Exactly solvable pieces for the spin-1/2 Heisenberg model on a planar tiling (4³; 4⁴; 4⁵), J = (1/3, 1/3, 1)

Spins 1/2 sit on an infinite planar tiling with the polygons (4³; 4⁴; 4⁵) around its vertices. Its 2D cell has five sites (A1, A2, B, C1, C2), and B(1,0) is B shifted by (1,0) cells. Each cell's ten bonds form three symmetry classes:
class 1, J₁ = 1/3: A1–B, A1–B(1,0), A2–B(0,1), A2–B(1,1) (making one-dimensional strands)
class 2, J₂ = 1/3: A1–C2, A1–C2(−1,0), A2–C1, A2–C1(1,0) (making chains)
class 3, J₃ = 1: A1–C1, A2–C2 (making dimers)
H = Σ J Sᵢ·Sⱼ counts each bond once, with ħ = 1. Bound the ground-state energy per site, e.

Decimal bounds are rounded outwards (lower ones down, upper ones up). Gaps and percentages come from the printed numbers.

Let cₖ be the mean of ⟨S·S⟩ over class k. The classes have 4/5, 4/5 and 2/5 bonds per site, so e = (4/15)c₁ + (4/15)c₂ + (2/5)c₃. An operator inequality on a small piece, averaged over its symmetry copies, constrains c₁, c₂ and c₃ in any state. Minimizing e under such constraints gives a lower bound. A piece's sites are numbered as listed, and a sum of spins shares its letter with its quantum number.

Single bonds allow −3/4 ≤ c₁, c₂, c₃ ≤ 1/4, so e ≥ −7/10, with the optimum c = (−3/4, −3/4, −3/4).

Stars.
(a) On the two-arm star {A1, C1, C2}, K = S₂+S₃ and T = S₁+K give S₁·K = (1/2)T(T+1) − (1/2)K(K+1) − 3/8, with minimum −1 at (K, T) = (1, 1/2) (next 0 at (0, 1/2), then 1/2 at (1, 3/2)). Its bonds 1–3 (class 2) and 1–2 (class 3) give c₂ + c₃ ≥ −1, which the last optimum's −3/2 violates.
(b) On the three-arm star {A1, B, C1, B(1,0)}, K = S₂+S₃+S₄ and T = S₁+K give S₁·K = (1/2)T(T+1) − (1/2)K(K+1) − 3/8, with minimum −5/4 at (K, T) = (3/2, 1) (next −3/4 at (1/2, 0), then 1/4 at (1/2, 1)). Its bonds 1–2, 1–4 (class 1) and 1–3 (class 3) give 2c₁ + c₃ ≥ −5/4, which the last optimum's −9/4 violates.
By (a) and (b), e = (4/15)(c₂ + c₃) + (2/15)(2c₁ + c₃) ≥ −4/15 − 1/6 = −13/30, now at c = (−1/4, −1/4, −3/4).

Complete multipartite pieces.
(c) On the square {A1, A2, C1, C2} (opposite corners first), K = S₁+S₂, L = S₃+S₄ and T = K+L give K·L = (1/2)T(T+1) − (1/2)L(L+1) − (1/2)K(K+1), with minimum −2 at (K, L, T) = (1, 1, 0) (next −1 at (1, 1, 1)). Its bonds 1–4, 2–3 (class 2) and 1–3, 2–4 (class 3) give 2c₂ + 2c₃ ≥ −2, which the last optimum's −2 just meets.
They gain nothing, as c = (−1/4, −1/4, −3/4) still satisfies all 3 inequalities kept for these pieces. The others are 2c₁ + 2c₂ ≥ −2, from equal weights on the square {A1, A1(1,0), C2, B(1,0)} (opposite corners first); and 4c₁ ≥ −2, from equal weights on the square {A1, A2(0,−1), B, B(1,0)} (opposite corners first).

Trial states give upper bounds.
Put B, C1 and C2 down and A1 and A2 up in every cell. Then 4 of 4, 4 of 4 and 2 of 2 bonds are antiparallel, so c = (−1/4, −1/4, −1/4) and e ≤ −7/30 < −0.2333.
On each antiparallel bond, with i up and j down, now apply exp(−2iθ SˣᵢSʸⱼ), and write s = sin θ, u = cos θ. These gates commute, and a partner of spin S shortens a site's mean spin by u^(2S). Summing 2S over a site's partners gives m = 5 (A1, A2), 4 (B) and 3 (C1, C2). With g = uᵐ⁻¹, a gated bond's ⟨S·S⟩ is multiplied by gᵢgⱼ + s(gᵢ + gⱼ):
  c₁ = −(1/4)u⁷ − (1/4)su³ − (1/4)su⁴
  c₂ = −(1/4)u⁶ − (1/4)su² − (1/4)su⁴
  c₃ = −(1/4)u⁶ − (1/4)su² − (1/4)su⁴
At s = 0.26, c ≈ (−0.3107, −0.3198, −0.3198) and e ≤ −0.2960.
Or isolate the bonds {A1, C1} and {A2, C2}, repeated in every cell, and leave the other spin unpolarized. Rotation-averaged ground states make all other bonds vanish. So e ≤ (−2 × 3/4)/5 = −3/10 = −0.3.

Each row keeps the pieces above it, except in the last column. Gaps run from the exact fractions above to the −3/10 of the product of pieces, relative to its magnitude.
pieces added | inequalities kept for these pieces (the strongest for each left side) | e ≥ | gap | e ≥ from these and single bonds
single bonds | 6 | −0.7000 | 133% | −0.7000
stars | 13 | −0.4334 | 44% | −0.4334
complete multipartite pieces | 3 | −0.4334 | 44% | −0.5000
The last column also rests on:
  for complete multipartite pieces, e = (2/15)c₃ + (2/15)(2c₂ + 2c₃) + (1/15)(4c₁) ≥ −1/10 − 4/15 − 2/15 = −1/2
Of the inequalities kept in all rows together, eleven aren't printed above, as no bound in the table needs them.

So −0.4334 ≤ e ≤ −0.3000. The product of pieces, with c = (0, 0, −3/4), leaves slack 1/4 in (a) and 1/2 in (b). Multiplied by 4/15 and 2/15, that is 50% and 50% of the gap of 2/15.

Varying J₁ alone also uses:
  4c₁ ≥ −3/2, from equal weights on the four-arm star {B, A1, A1(−1,0), A2(0,−1), A2(−1,−1)}
  2c₁ + c₂ + c₃ ≥ −3/2, from equal weights on the four-arm star {A1, B, C1, C2, B(1,0)}
The bound is then a broken line:
J₁ | optimal c | e ≥
0 to 1 | (−1/4, −1/4, −3/4) | −11/30 − (1/5)J₁
1 to 2 | (−3/8, −1/4, −1/2) | −4/15 − (3/10)J₁